Concavity in a coupling for the three-state quantum Potts model on an open chain of three sites

The bonds ⟨ij⟩ are 1–2, 2–3. Each site has one of three colours. A bond with equal colours has energy J, and each change of one site's colour has amplitude −h. Bound the lowest eigenvalue E(J) over the whole range given, and at its midpoint the ground-state mean O of dH/dJ, which is the number of bonds with equal colours.
  (a) h = 1; 2 ≤ J ≤ 4
  (b) h = 2; 2 ≤ J ≤ 4
  (c) h = 1; −4 ≤ J ≤ 0
  (d) h = 3 on site 2 and 1 elsewhere; −8 ≤ J ≤ −4

Bounds are rounded outwards (lower ones down, upper ones up). Percentages come from the rounded numbers as printed.

(a) No off-diagonal element is positive, so by Perron–Frobenius some ground state is nonnegative and has every symmetry. Up to the site permutation (1 3), and renaming the colours, the amplitudes (with their weights) are ψ₁ on AAA (3), ψ₂ on AAB (12), ψ₃ on ABA (6), ψ₄ on ABC (6). The weight w counts the configurations that share an amplitude. H is symmetric for the squared norm Σ wψ², and ⟨H⟩ = Σ wψ(Hψ)/Σ wψ². On the amplitudes, H acts as
  (Hψ)₁ = 2Jψ₁ − 4ψ₂ − 2ψ₃
  (Hψ)₂ = −ψ₁ + (−2 + J)ψ₂ − ψ₃ − 2ψ₄
  (Hψ)₃ = −ψ₁ − 2ψ₂ − ψ₃ − 2ψ₄
  (Hψ)₄ = −4ψ₂ − 2ψ₃

For any positive ψ, the lowest level is a weighted average of the entry-by-entry ratios Hψ/ψ, as the overlap of ψ with that nonnegative ground state shows. So the least ratio is a lower bound (Barta). Barta's bound at the two ends:
  at J = 2, ψ = (32, 42, 59, 58) gives Hψ = (−158, −207, −291, −286) and E ≥ −79/16 ≥ −4.94
  at J = 4, ψ = (20, 31, 60, 57) gives Hψ = (−84, −132, −256, −244) and E ≥ −244/57 ≥ −4.29
A minimum of linear functions is concave, so in between E lies above the chord through these bounds: E ≥ −5.59 + 0.325J.

The trial state (2, 3, 5, 5) gives
  E ≤ [−132 − 828 − 690 − 660 + (24 + 108)J]/(12 + 108 + 150 + 150) = (−2310 + 132J)/420,
so −4.615 ≤ E(3) ≤ −4.55. The midpoint's ground state is a trial state at both ends, so E(midpoint ± s) ≤ E(midpoint) ± sO. Thus (−4.29 + 4.55) ≤ O ≤ (−4.55 + 4.94), or 0.260 ≤ O ≤ 0.390. Numerically (uncertified) E(3) ≈ −4.560 and O ≈ 0.328, so the range is 40% of |O|.

(b) Now
  (Hψ)₁ = 2Jψ₁ − 8ψ₂ − 4ψ₃
  (Hψ)₂ = −2ψ₁ + (−4 + J)ψ₂ − 2ψ₃ − 4ψ₄
  (Hψ)₃ = −2ψ₁ − 4ψ₂ − 2ψ₃ − 4ψ₄
  (Hψ)₄ = −8ψ₂ − 4ψ₃

Barta's bound at the two ends:
  at J = 2, ψ = (37, 43, 51, 51) gives Hψ = (−400, −466, −552, −548) and E ≥ −466/43 ≥ −10.84
  at J = 4, ψ = (32, 42, 59, 58) gives Hψ = (−316, −414, −582, −572) and E ≥ −79/8 ≥ −9.88
The chord gives E ≥ −11.8 + 0.48J.

The trial state (9, 11, 14, 14) gives
  E ≤ [−3888 − 19272 − 12264 − 12096 + (486 + 1452)J]/(243 + 1452 + 1176 + 1176) = (−47520 + 1938J)/4047,
so −10.360 ≤ E(3) ≤ −10.3. The ends then give (−9.88 + 10.3) ≤ O ≤ (−10.3 + 10.84), or 0.420 ≤ O ≤ 0.540. Numerically E(3) ≈ −10.306 and O ≈ 0.471, so the range is 25% of |O|.

(c) Now
  (Hψ)₁ = 2Jψ₁ − 4ψ₂ − 2ψ₃
  (Hψ)₂ = −ψ₁ + (−2 + J)ψ₂ − ψ₃ − 2ψ₄
  (Hψ)₃ = −ψ₁ − 2ψ₂ − ψ₃ − 2ψ₄
  (Hψ)₄ = −4ψ₂ − 2ψ₃

Barta's bound at the two ends:
  at J = −4, ψ = (57, 23, 14, 12) gives Hψ = (−576, −233, −141, −120) and E ≥ −233/23 ≥ −10.14
  at J = 0, ψ = (1, 1, 1, 1) gives Hψ = (−6, −6, −6, −6) and E ≥ −6
The chord gives E ≥ −6 + 1.035J.

The trial state (6, 4, 3, 3) gives
  E ≤ [−396 − 1104 − 414 − 396 + (216 + 192)J]/(108 + 192 + 54 + 54) = (−2310 + 408J)/408,
so −8.070 ≤ E(−2) ≤ −7.66. The ends then give (−6 + 7.66)/2 ≤ O ≤ (−7.66 + 10.14)/2, or 0.830 ≤ O ≤ 1.240. Numerically E(−2) ≈ −7.664 and O ≈ 1.015, so the range is 40% of |O|.

(d) Now
  (Hψ)₁ = 2Jψ₁ − 4ψ₂ − 6ψ₃
  (Hψ)₂ = −ψ₁ + (−4 + J)ψ₂ − ψ₃ − 4ψ₄
  (Hψ)₃ = −3ψ₁ − 2ψ₂ − 3ψ₃ − 2ψ₄
  (Hψ)₄ = −8ψ₂ − 2ψ₃

Barta's bound at the two ends:
  at J = −8, ψ = (60, 17, 15, 9) gives Hψ = (−1118, −315, −277, −166) and E ≥ −559/30 ≥ −18.64
  at J = −4, ψ = (59, 36, 29, 26) gives Hψ = (−790, −480, −388, −346) and E ≥ −790/59 ≥ −13.39
The chord gives E ≥ −8.14 + 1.3125J.

The trial state (12, 5, 4, 3) gives
  E ≤ [−1584 − 2880 − 1536 − 864 + (864 + 300)J]/(432 + 300 + 96 + 54) = (−6864 + 1164J)/882,
so −16.015 ≤ E(−6) ≤ −15.7. The ends then give (−13.39 + 15.7)/2 ≤ O ≤ (−15.7 + 18.64)/2, or 1.155 ≤ O ≤ 1.470. Numerically E(−6) ≈ −15.702 and O ≈ 1.312, so the range is 24% of |O|.